Is there a bond in the 2pπ state of BeLi⁶⁺?

An electron in ℝ³ has H = −½Δ − 4/r_A − 3/r_B in atomic units, with A and B fixed R apart. In ξ = (r_A+r_B)/R and η = (r_B−r_A)/R, the level that becomes 2p in the united atom, 2pπ, has axial angular momentum m = 1, no node in ξ and no node in η. With its energy E(R), does W = E + 12/R have a well, or dip under its limit at infinite R?

Bounds are rounded outwards (lower ones down, upper ones up), with R²E rounded down, distances after "good to" up and chords' coefficients to the nearest. The percentage and the limit on t come from the printed numbers, and are rounded down.

At large R, 2pπ becomes A's n = 2 parabolic state with n₁ = 0, n₂ = 0, at −2. There W ≈ −2 + 9/R + 9/(8R³) (uncertified), which repels at long range through the charges 3 and 3 of the fragments.

With E = −2p²/R², 2r_Ar_B(H−E) is the sum of X = −∂(ξ²−1)∂ + 1/(ξ²−1) + p²(ξ²−1) − 7Rξ on ξ > 1 and Y = −∂(1−η²)∂ + 1/(1−η²) + p²(1−η²) − Rη on |η| < 1. X's lowest eigenvalue α and Y's lowest β grow with p and cancel at the level, so 2pπ lies above a trial energy exactly when α + β > 0 there. On Laguerre and Legendre series, X and Y are diagonal plus a sum of squares. Dropping the squares beyond a cut gives exact floors under α and β, and zeroing the coefficients beyond it gives ceilings. At R = 26.9, cuts at N Laguerre and L Legendre terms give:
N | L | W ≥ | W ≤ | above −2?
2 | 8 | −4.307 | −1.276 | undecided
2 | 10 | −3.069 | −1.492 | undecided
2 | 12 | −2.117 | −1.607 | undecided
2 | 14 | −1.747 | −1.651 | yes
2 | 16 | −1.677 | −1.663 | yes
2 | 18 | −1.667 | −1.665 | yes

By the virial theorem the product RE falls as R grows, with slope −⟨−½Δ⟩. So a floor under E at R keeps W ≥ −2 inwards as far as (RE + 12)/(−2). From R = 40:
E(40) ≥ −2.08, so RW ≥ 40×(−2.08) + 12 = −71.2, good to 35.6.
E(35.6) ≥ −2.09, so RW ≥ 35.6×(−2.09) + 12 = −62.404, good to 31.3.
E(31.3) ≥ −2.1, so RW ≥ 31.3×(−2.1) + 12 = −53.73, good to 26.9.
E(26.9) ≥ −2.12, so RW ≥ 26.9×(−2.12) + 12 = −45.028, good to 22.6.
E(22.6) ≥ −2.14, so RW ≥ 22.6×(−2.14) + 12 = −36.364, good to 18.2.
E(18.2) ≥ −2.17, so RW ≥ 18.2×(−2.17) + 12 = −27.494, good to 13.8.
E(13.8) ≥ −2.22, so RW ≥ 13.8×(−2.22) + 12 = −18.636, good to 9.4.
E(9.4) ≥ −2.32, so RW ≥ 9.4×(−2.32) + 12 = −9.808, good to 5.
E(5) ≥ −2.6, so RW ≥ 5×(−2.6) + 12 = −1, good to 0.5.
E(0.5) ≥ −5.41, so RW ≥ 0.5×(−5.41) + 12 = 9.295, which isn't negative.
These 10 steps (90 ms) prove W ≥ −2 for all R ≤ 40. They exclude neither a well above −2 nor one beyond 40. The 9/R alone would allow steps of 9/2 ≈ 4.5; the first is 4.4, and the shortest but the last 4.3.

As the lowest level of its symmetry, 2pπ also has a concave R²E, since in lengths scaled by R it is the minimum of expectation values that are linear in R. So its chords are floors, and 5 of them (with coefficients shown rounded) do the same work:
0 to 2: R²E from 0 to −13.97, so W ≥ 5.015/R ≥ 2.5075
2 to 5: R²E from −13.97 to −64.89, so W ≥ 19.9767/R² − 4.97333/R ≥ −0.1956
5 to 10: R²E from −64.89 to −229.92, so W ≥ 100.14/R² − 21.006/R ≥ −1.1016
10 to 20: R²E from −229.92 to −859.96, so W ≥ 400.12/R² − 51.004/R ≥ −1.6254
20 to 40: R²E from −859.96 to −3319.98, so W ≥ 1600.06/R² − 111.001/R ≥ −1.9252

At R = 26.9, E ≤ −2.1114 lies at least 0.111 under −2, which is at least 24.8% of the repulsion 12/26.9. Multiplying both charges by t and dividing R by t multiplies E by t² and the repulsion by t³, so 2pπ would dip under its limit for t < 0.248.